A lower bound on the ⁴P energy of Ge²⁵⁺, starting from three moments of the distance between electrons

In Ge²⁵⁺, N = 7 electrons move around a fixed nucleus of charge Z = 32. In atomic units their nonrelativistic Hamiltonian is H = Σ h_i + Σ 1/r_ij, with h = −½∇² − Z/r and the second sum over the 21 pairs. We bound E, the lowest energy with total spin S = 3/2, orbital angular momentum L = 1 and even parity, in the continuum and not just in a basis set. H conserves those and the z components of S and L, so we fix them all. States and levels of H always mean those of this sector. Working is shown rounded, but the final bounds have been verified in interval arithmetic from the exact integrals. Bounds on E are rounded outwards, and the windows between them come from the printed numbers. Some other working uses unrounded values, so its last digits may not match, and a number printed as zero may only be small.

Shells and pairs
The levels of h are −Z²/2n², which is −512 for the K shell (1s) and −128 for the L shell (2s and 2p). Call everything orthogonal to them external, or X. There h ≥ −Z²/18 = −56.9. The lowest occupation of the shells is K²L⁵, with a one-electron energy of −(13/8)Z² = −1664. Its only ⁴P term comes from the configuration 1s² 2s 2p⁴.

The mean of any function of r₁₂ in a pair state is a combination of the direct and exchange radial integrals F^k and G^k of its k-th Legendre component. For Z = 1 these are:
integral | r₁₂ | 1/r₁₂ | 1/r₁₂²
F⁰(1s,1s) | 35/16 | 5/8 | 2/3
F⁰(1s,2s) | 1007/162 | 17/81 | 0.09007
G⁰(1s,2s) | −896/19683 | 16/729 | 512/10935
F⁰(1s,2p) | 2549/486 | 59/243 | 0.08833
G¹(1s,2p) | −896/2187 | 112/2187 | 256/3645
F⁰(2s,2s) | 2167/256 | 77/512 | 4/105
F⁰(2s,2p) | 2001/256 | 83/512 | 17/420
G¹(2s,2p) | −837/256 | 45/512 | 3/56
F⁰(2p,2p) | 1815/256 | 93/512 | 11/210
F²(2p,2p) | −165/256 | 45/512 | 2/21

They scale as 1/Z, Z and Z². Here are the pair states at Z = 32, with the mean number of pairs that the ⁴P term has in each.
pair | number | integrals | ⟨r₁₂⟩ | ⟨1/r₁₂⟩ | ⟨1/r₁₂²⟩
1s² ¹S | 1 | F⁰ | 0.06836 | 20.00 | 682.7
1s2s ¹S | 1/2 | F⁰ + G⁰ | 0.1928 | 7.418 | 140.2
1s2s ³S | 3/2 | F⁰ − G⁰ | 0.1957 | 6.014 | 44.28
1s2p ¹P° | 2 | F⁰ + (1/3)G¹ | 0.1596 | 8.316 | 114.4
1s2p ³P° | 6 | F⁰ − (1/3)G¹ | 0.1682 | 7.223 | 66.48
2s² ¹S | 0 | F⁰ | 0.2645 | 4.812 | 39.01
2s2p ¹P° | 1/2 | F⁰ + (1/3)G¹ | 0.2102 | 6.125 | 59.73
2s2p ³P° | 7/2 | F⁰ − (1/3)G¹ | 0.2783 | 4.250 | 23.16
2p² ¹S | 1/3 | F⁰ + (2/5)F² | 0.2135 | 6.938 | 92.65
2p² ³P | 4 | F⁰ − (1/5)F² | 0.2256 | 5.250 | 34.13
2p² ¹D | 5/3 | F⁰ + (1/25)F² | 0.2208 | 5.925 | 57.54
The pairs 2s² ¹S and 2p² ¹S have the same symmetry. The element between them, −G¹(2s,2p)/√3, is 0.05899 for r₁₂ and −1.624 for 1/r₁₂.

The upper bound
Summed over the pairs, the repulsion is 20.00 + (1/2)·7.418 + (3/2)·6.014 + 2·8.316 + 6·7.223 + (1/2)·6.125 + (7/2)·4.250 + (1/3)·6.938 + 4·5.250 + (5/3)·5.925 = 143.8, so the hydrogenic state has the energy −1520.2. With Z − q in place of Z in its orbitals, it has −(13/8)(Z² − q²) + 4.495(Z − q). That is least at q = 1.38, and gives E ≤ −1523.2. Hydrogenic orbitals with the separate charges 31.6 for 1s, 30.3 for 2s and 29 for 2p, made orthogonal in order of n, give E ≤ −1525.4.

A first lower bound
Bazley's inequality says that 1/r₁₂ ≥ Π(Π r₁₂ Π)⁻¹Π for any projector Π on pair states. For each pair we may choose Π according to where the other electrons are, since that commutes with everything that acts on the pair. Take Π to project on the KK, KL or LL pair states, whichever makes the number of K electrons 2. The resulting Hamiltonian conserves the occupation of the shells. With two K electrons, each pair within the K and L shells keeps a repulsion of 1/⟨r₁₂⟩. The exception is 2s² ¹S with 2p² ¹S, whose 2 × 2 matrix has to be inverted. That gives them 4.029 and 4.991, with −1.113 between them. All other pairs keep nothing.

In K²L⁵ the repulsion kept is 14.63 + (1/2)·5.186 + (3/2)·5.111 + 2·6.264 + 6·5.946 + (1/2)·4.757 + (7/2)·3.593 + (1/3)·4.991 + 4·4.433 + (5/3)·4.530 = 115.0, which gives an energy of −1549.0. In K²L⁴X, the K and L electrons must have spin 1 or 2. Of such terms, 1s² 2s² 2p² with 1s² 2p⁴ ³P keeps the least repulsion, 14.63 + 5.186 + 3·5.111 + 6.264 + 3·5.946 + 4.029 + 4.757 + 3·3.593 + 4.433 = 83.2 in 1s² 2s² 2p², likewise 89.8 in 1s² 2p⁴, and −0.6 between them. The lower eigenvalue of that matrix is 83.2. In the same way, each other occupation that occurs in the sector has a floor under its energy.
occupation | one-electron energy ≥ | lowest term | repulsion kept | floor
K²L⁴X | −1592.9 | 1s² 2s² 2p² with 1s² 2p⁴ ³P | 83.2 | −1509.7
K²L³X² | −1521.8 | 1s² 2s² 2p with 1s² 2p³ ²P° | 58.8 | −1462.9
KL⁶ | −1280.0 | – | 0 | −1280.0
KL⁵X | −1208.9 | – | 0 | −1208.9
KL⁴X² | −1137.8 | – | 0 | −1137.8
L⁶X | −824.9 | – | 0 | −824.9
L⁵X² | −753.8 | – | 0 | −753.8
Of the remaining occupations that symmetry doesn't rule out, K²L²X³ has the lowest floor, −1411.7.
Every floor is higher, so E ≥ −1549.1.

Spending the spare energy
The other occupations have energy to spare, and we can trade it for more repulsion in the lowest one. Write V = 1/r₁₂, W = Π(Π r₁₂ Π)⁻¹Π and Q = 1 − Π. Bazley's inequality loses Δ = ΠVΠ − W. For any operator Y, expanding (1 − r₁₂Y)†V(1 − r₁₂Y) ≥ 0 gives V ≥ Y + Y† − Y†r₁₂Y. With Y = (1 − τ)W + τVΠ, that is V ≥ ΠVΠ − (1 − τ)²Δ + τ(QVΠ + ΠVQ). The last term takes the pair out of Π, and we remove it by completing a square with any κ > 0:
V ≥ ΠVΠ − (1 − τ)²Δ − τ²σ²/κ − κQ, where σ² = ΠV²Π − (ΠVΠ)².
The best τ is Δκ/(Δκ + σ²), which recovers τΔ. In return, a pair that is outside Π now attracts with strength κ. We use this only where the other electrons' shells are those of K²L⁵ less a pair in Π, with its own κ and τ for KK, KL and LL pairs, and keep Bazley's inequality elsewhere.

For example, 1s2p ³P° has Δ = 7.223 − 1/0.1682 = 1.28 and σ² = 66.48 − 7.223² = 14.3. For small κ a class of pairs recovers about κΔ²/σ². Q can be divided as well. Let a pair with both electrons external pay κ′ in place of κ. If σ′² is the share of σ² that comes from such states, then σ²/κ becomes (σ² − σ′²)/κ + σ′²/κ′. Finding σ′² takes further exact integrals, beyond the three moments. Summed over the pairs:
pairs | Δ | σ² | σ′² | Δ²/σ²
KK | 5.37 | 283 | 196 | 0.10
KL | 14.2 | 231 | 85.7 | 0.88
LL | 9.23 | 107 | 60.2 | 0.80

Each other occupation pays for every pair whose removal leaves the same shells as removing a pair from K²L⁵. Its spare energy, the height of its floor above −1549.0, has to cover both that payment and the gain in the bound.
occupation | spare energy | payment
K²L⁴X | 39.3 | 2κ_KL + 4κ_LL
K²L³X² | 86.1 | κ′_LL
KL⁶ | 269.0 | 6κ_KK + 15κ_KL
KL⁵X | 340.1 | κ_KK + 5κ_KL
KL⁴X² | 411.2 | κ′_KL
L⁶X | 724.1 | 6κ_KK
L⁵X² | 795.2 | κ′_KK

The occupation with the least to spare for each payment is K²L⁴X. A unit of its spare energy buys at first 0.88/2 = 0.44 from KL pairs or 0.80/4 = 0.20 from LL pairs, if κ′ = κ. It pays nothing for KK pairs, so only the other occupations limit κ_KK. We optimize the prices in several forms, to two digits, and note which occupation has the least left over.
form | κ_KK | κ_KL | κ_LL | κ′_KK | κ′_KL | κ′_LL | least left over | gain
all equal | 5.4 | 5.4 | 5.4 | 5.4 | 5.4 | 5.4 | K²L⁴X | 6.9
only KK pairs | 44 | 0 | 0 | 44 | 0 | 0 | KL⁶ | 2.4
only KK and KL pairs | 3.8 | 15 | 0 | 3.8 | 15 | 0 | K²L⁴X | 7.2
only KK and LL pairs | 43 | 0 | 8.2 | 43 | 0 | 8.2 | K²L⁴X | 6.2
κ′ = κ in each class | 21 | 8.7 | 3.3 | 21 | 8.7 | 3.3 | K²L⁴X | 8.5
all free | 24 | 7.4 | 3 | 780 | 390 | 73 | K²L⁴X | 12.4

The proof
KK pairs: σ²/κ is 86.5/24 + 196/780 = 3.86, so take τ = 0.58 ≈ 5.37/(5.37 + 3.86). The loss is 0.42²·5.37 + 0.58²·3.86 = 2.24.
KL pairs: σ²/κ is 145/7.4 + 85.7/390 = 19.9, so take τ = 0.42 ≈ 14.2/(14.2 + 19.9). The loss is 0.58²·14.2 + 0.42²·19.9 = 8.29.
LL pairs: σ²/κ is 46.4/3 + 60.2/73 = 16.3, so take τ = 0.36 ≈ 9.23/(9.23 + 16.3). The loss is 0.64²·9.23 + 0.36²·16.3 = 5.89.
So K²L⁵ keeps a repulsion of 143.8 − 16.4 = 127.4, for an energy of −1536.6. After paying, the lowest other floors are −1509.7 − 2·7.4 − 4·3 = −1536.5 for K²L⁴X, −1462.9 − 73 = −1535.9 for K²L³X² and −1280.0 − 6·24 − 15·7.4 = −1535.0 for KL⁶.

Result
−1536.7 ≤ E ≤ −1525.4. The window of 11.3 is 7.9% of the hydrogenic state's repulsion, where Bazley's inequality alone left 23.7.